Gap of a valence-bond solid of spins 3/2 and 2

An infinite chain repeats the sites A, B, C, D, E, of spins 3/2, 3/2, 3/2, 3/2, 2. H = Σhᵢ has P(3) on AB, P(2) + (1/2)P(3) on BC, P(3) on CD, P(5/2) + (1/2)P(7/2) on DE and P(5/2) + (1/2)P(7/2) on EA, where P(J) projects two neighbours on total spin J. Bound the bulk gap Δ.

All bounds are rounded outwards (lower ones down, upper ones up). The percentage width comes from the printed bounds, as does the percentage after “at least”, which is rounded down.

The ground state Ω has n = 1, 2, 1, 2, 2 spin-½ singlets on AB, BC, CD, DE, EA, which caps J at 2, 1, 2, 3/2, 3/2, and is unique by the AKLT argument. With x = Sᵢ·Sᵢ₊₁:
AB, CD: J = 0, 1, 2, 3 has x = −15/4, −11/4, −3/4, 9/4, so h = (4x + 15)(4x + 11)(4x + 3)/5760
BC: J = 0, 1, 2, 3 has x = −15/4, −11/4, −3/4, 9/4, so h = −(4x + 15)(4x + 11)(12x − 31)/3840
DE, EA: J = 1/2, 3/2, 5/2, 7/2 has x = −9/2, −3, −1/2, 3, so h = −(2x + 9)(x + 3)(16x − 55)/1260

Upper bounds. The single mode ΣuᵢSᵢᶻΩ is orthogonal to Ω. Sᵢᶻ raises a bond's total spin J by at most 1, so the bond costs K|uᵢ − uᵢ₊₁|², with K the product of the top J's probability, the mean squared matrix element and the first penalty. Correlations are ⟨SᵢᶻSⱼᶻ⟩ = (Sᵢ+1)(Sⱼ+1)/3 times −n/(n+2) for each bond between.
bond | J: probability | squared element | K | −n/(n+2)
AB | 0: 1/6, 1: 5/12, 2: 5/12 | 2 → 3: 7/20 | 7/48 | −1/3
BC | 0: 3/8, 1: 5/8 | 1 → 2: 2/3 | 5/12 | −1/2
CD | 0: 1/6, 1: 5/12, 2: 5/12 | 2 → 3: 7/20 | 7/48 | −1/3
DE | 1/2: 1/2, 3/2: 1/2 | 3/2 → 5/2: 7/10 | 7/20 | −1/2
EA | 1/2: 1/2, 3/2: 1/2 | 3/2 → 5/2: 7/10 | 7/20 | −1/2
For uᵢ = (−1)ⁱ a cell has energy 169/30 and squared norm 5114/213, so Δ ≤ 0.235. Multiplying uᵢ by 3, 1, 1, 3, 0 on A, B, C, D, E changes these to 379/30 and 11900/213, so Δ ≤ 0.227. Optimizing a plane wave that alters Ω's matrix-product tensors on 1, 2, 3 sites (20, 81, 304 parameters, 0.4 s) gives Δ ≤ 0.227, 0.196, 0.1930 at a phase per cell of π. On 2 sites, waves with Sᶻ = 0, 1, 2 give 0.196, 0.196, 0.484.

On three sites the penalized spins of the two bonds overlap by 6j symbols. The lowest sectors of h₁ + h₂ with several states in which both bonds can be penalized:
sites | total spin | bond spins | overlaps | least nonzero level
ABC | 3/2 | 3 × 2,3 | [[√35/20,1/20]] | 800E³ − 2000E² + 1529E − 364 = 0, E = 0.4962
ABC | 5/2 | 3 × 2,3 | [[√10/5,1/5]] | 50E³ − 125E² + 79E − 14 = 0, E = 0.3121
ABC | 7/2 | 3 × 2,3 | [[√3/2,1/2]] | 8E² − 20E + 9 = 0, E = (5 − √7)/4
CDE | 2 | 3 × 5/2,7/2 | [[3√21/35,√7/35]] | 350E³ − 875E² + 645E − 147 = 0, E = 0.4866
CDE | 3 | 3 × 5/2,7/2 | [[9√7/35,√70/35]] | 350E³ − 875E² + 528E − 84 = 0, E = 0.2581
CDE | 4 | 3 × 5/2,7/2 | [[√35/7,√14/7]] | 14E² − 35E + 16 = 0, E = (35 − √329)/28
DEA | 1 | 5/2 × 5/2 | [[3/10]] | 7/10
DEA | 2 | 5/2,7/2 × 5/2,7/2 | [[47/70,4√3/35], [4√3/35,1/35]] | (350E² − 285E + 49)(350E² − 765E + 294) = 0, E = (57 − √505)/140
DEA | 3 | 5/2,7/2 × 5/2,7/2 | [[23/35,6√10/35], [6√10/35,1/7]] | (35E − 27)(35E² − 78E + 28) = 0, E = (39 − √541)/35
BCD has the same least levels as ABC.
EAB has the same least levels as CDE.
Over all sectors, listed or not, the nonzero levels are at least 0.312 on ABC and BCD; 0.258 on CDE and EAB; 0.2466 on DEA. As H² ≥ Σ(hᵢ + hᵢ₊₁)² − Σhᵢ², and h² is at most its largest weight times h, H² ≥ γH holds with γ, set by DE, equal to 0.258 + 0.2466 − 1, which is not positive.

Lower bounds. Let εₘ be the least nonzero level of m consecutive terms with open ends. Terms more than 1 apart commute, so their products are ≥ 0, and ‖h‖ ≤ 1. Squaring the block and adding its translates, as Knabe did, then gives Δ ≥ (mεₘ − 1)/(m − 1). Gosset and Mozgunov's weights j(m + 1 − j) on the terms give (35/32)(ε₅ − 1/7) at m = 5. More flexibly, a semidefinite program makes Σᵢⱼhᵢhⱼ/(m − |i − j|) − γΣhᵢ/m + Y⊗1 − 1⊗Y ≥ 0 on the block, where Y acts on the excited states of m − 1 terms, within each total spin. Over all translates Y cancels and only distant products are missing, so H² ≥ γH and Δ ≥ γ.
m | largest matrix | εₘ ≥ | its total spin and sites | Knabe | Gosset–Mozgunov | unknowns in Y | γ | seconds
2 | 4 | 0.2466 | 2, DEA | none | none | 8 | fails (≈ −0.38) | 0.07
3 | 12 | 0.2259 | 3/2, CDEA | none | none | 95 | 0.105 | 0.3
4 | 40 | 0.2078 | 3, CDEAB | none | 0.00928 | 1128 | 0.1850 | 2
5 | 160 | 0.2173 | 3/2, BCDEAB | 0.0216 | 0.0814 | – | not run | 0.3

What mattered at m = 4. Each version of that inequality is limited by a worst block state (uncertified), whose products at distance 0, 1, … add up to about the best γ, in units of its energy. With Y = 0 it has 15, 35, 35, 15% of its energy on successive terms, whereas Y forces equal shares, on average over where the block starts.
version | % of its energy in the leading parts of h | products by distance | γ
Y = 0 | DE(5/2): 32, EA(5/2): 32, AB(3): 15, CD(3): 15, the rest: 6 | 0.9701, −1.0842, 0.1191, 0.0019 | 0.00692
no products beyond distance 1 | DE(5/2): 24, EA(5/2): 24, AB(3): 17, CD(3): 17, the rest: 18 | 0.972, −1.024 | none
full | DE(5/2): 24.0, EA(5/2): 24.0, AB(3): 17.6, CD(3): 17.6, the rest: 16.8 | 0.986, −0.912, 0.107, 0.005 | 0.1850

So 0.1850 ≤ Δ ≤ 0.1930, a width of 4.1% of the upper bound. The bound from the best explicit u above is too high by at least 17%.